Rydberg blockade on a 9-site patch of the maple-leaf lattice, at detuning Δ = −1

9 atoms sit on a triangular grid of spacing 1 (dots are empty):
 .   .   .   1
   .   2   3
 .   4   5   .
   .   6   7
 8   9   .   .
A radius of 1.9 blockades 20 pairs: 1–2, 1–3, 2–3, 2–4, 2–5, 2–6, 3–4, 3–5, 3–7, 4–5, 4–6, 4–7, 4–9, 5–6, 5–7, 6–7, 6–8, 6–9, 7–9, 8–9. No such pair may be doubly excited. In units of half the Rabi frequency, H = −Σ σˣᵢ − Δk on the allowed configurations, where k counts excited atoms and Δ = −1. Bound the lowest energy E₀.

Bounds, including those on Hψ/ψ, ⟨k⟩ and the cliques' levels, are rounded outwards (lower ones down, upper ones up). Widths come from the printed bounds.

Keeping the blockade only inside the cliques {1,2}, {3,4,5,7}, {6,8,9} enlarges the space, which can only lower the energy. Each clique is then a superatom whose drive grows as √size, with lowest level −(−1 + √(1 + 4×4))/2 > −1.562, −(−1 + √(1 + 4×3))/2 > −1.303 and −(−1 + √(1 + 4×2))/2 = −1, so E₀ ≥ −1.562 − 1.303 − 1 = −3.865.

Off-diagonal elements are ≤ 0, so E₀ ≥ min Hψ/ψ for any ψ > 0 (Barta). The N(k) configurations with k excitations leave at most F(k) atoms free to be excited. Take ψ = 0.44ᵏ. Then Hψ/ψ (last column) is lowest for an excited set that leaves the most free:
k | N | such a set | its free atoms | F | −k/0.44 + k − 0.44F ≥
0 | 1 | {} | {1…9} | 9 | −3.96
1 | 9 | {1} | {4…9} | 6 | −3.92
2 | 16 | {1,8} | {4,5,7} | 3 | −3.87
3 | 5 | {1,4,8} | {} | 0 | −3.82
So this ψ gives E₀ ≥ −3.96. From above, ψ = 0.4ᵏ weights the rows by N×0.16ᵏ ≈ 1, 1.44, 0.410, 0.0205. The unrounded weights give ⟨k⟩ ≥ 0.808, so E₀ ≤ −(−1 + 2/0.4)⟨k⟩ ≤ −3.23.

Now let ψ be any function of k. Barta gives E₀ ≥ −3.91 if every ratio r(k) = ψ(k+1)/ψ(k) has F(k)r(k) ≤ 3.91 + k − k/r(k−1). Rounding each down:
  r(0) = 3.91/9 → 0.4344
  r(1) = (3.91 + 1 − 1/0.4344)/6 → 0.4346
  r(2) = (3.91 + 2 − 2/0.4346)/3 → 0.436
and finally 3.91 + 3 − 3/0.436 ≈ 0.029 ≥ 0. This is a tridiagonal eigenproblem with squared off-diagonals (k+1)F(k) = 9, 12, 9. Rayleigh's upper bound replaces F(k) by its mean (k+1)N(k+1)/N(k), giving 9, 2²×16/9 ≈ 7.11, 3²×5/16 ≈ 2.81.

Or each excited atom brings its own factor:
atoms | neighbours | factor | true occupation ≈
1 | 1: {2,3} | 0.53 | 0.17
8 | 8: {6,9} | 0.53 | 0.17
9 | 9: {4,6,7,8} | 0.41 | 0.08
2 | 2: {1,3,4,5,6} | 0.41 | 0.07
3 | 3: {1,2,4,5,7} | 0.35 | 0.06
5 | 5: {2,3,4,6,7} | 0.41 | 0.08
7 | 7: {3,4,5,6,9} | 0.41 | 0.08
4 | 4: {2,3,5,6,7,9} | 0.34 | 0.06
6 | 6: {2,4,5,7,8,9} | 0.35 | 0.04
Of the 31 configurations, none is worse than the first of these three:
  {2,7,8} excited, none free: 3 − 2/0.41 − 1/0.53 ≥ −3.765
  {1,5,9} excited, none free: 3 − 1/0.53 − 2/0.41 ≥ −3.765
  none excited, all free: −2×0.53 − 4×0.41 − 2×0.35 − 0.34 ≥ −3.740
So E₀ ≥ −3.765, against −3.96 with one factor.

Barta's and Rayleigh's bounds, each optimized separately, with parameters counted after symmetry and widths relative to the 3.308 that driving provably gains:
  ψ(k), from the two tridiagonal eigenvalues (3 parameters): [−3.9084, −3.2503], 20%
  a factor per excited atom (9 parameters): [−3.7415, −3.3018], 13%
  × a function of k (11 parameters): [−3.4500, −3.3047], 4.4%
  × a factor per free atom (18 parameters): [−3.3201, −3.3079], 0.37%
  × pair factors at distance 2 in the blockade graph (25 parameters): [−3.3110, −3.3080], 0.091%
  eigenvector (all 31 configurations): [−3.3081, −3.3080]

Eigenvectors also give E₀ ≥ −3.1114 at Δ = −1.25 and −3.5252 at −0.75. By concavity in Δ, the ground state's ⟨k⟩ lies between 4(3.308 − 3.1114) = 0.7864 and 4(3.5252 − 3.308) = 0.8688.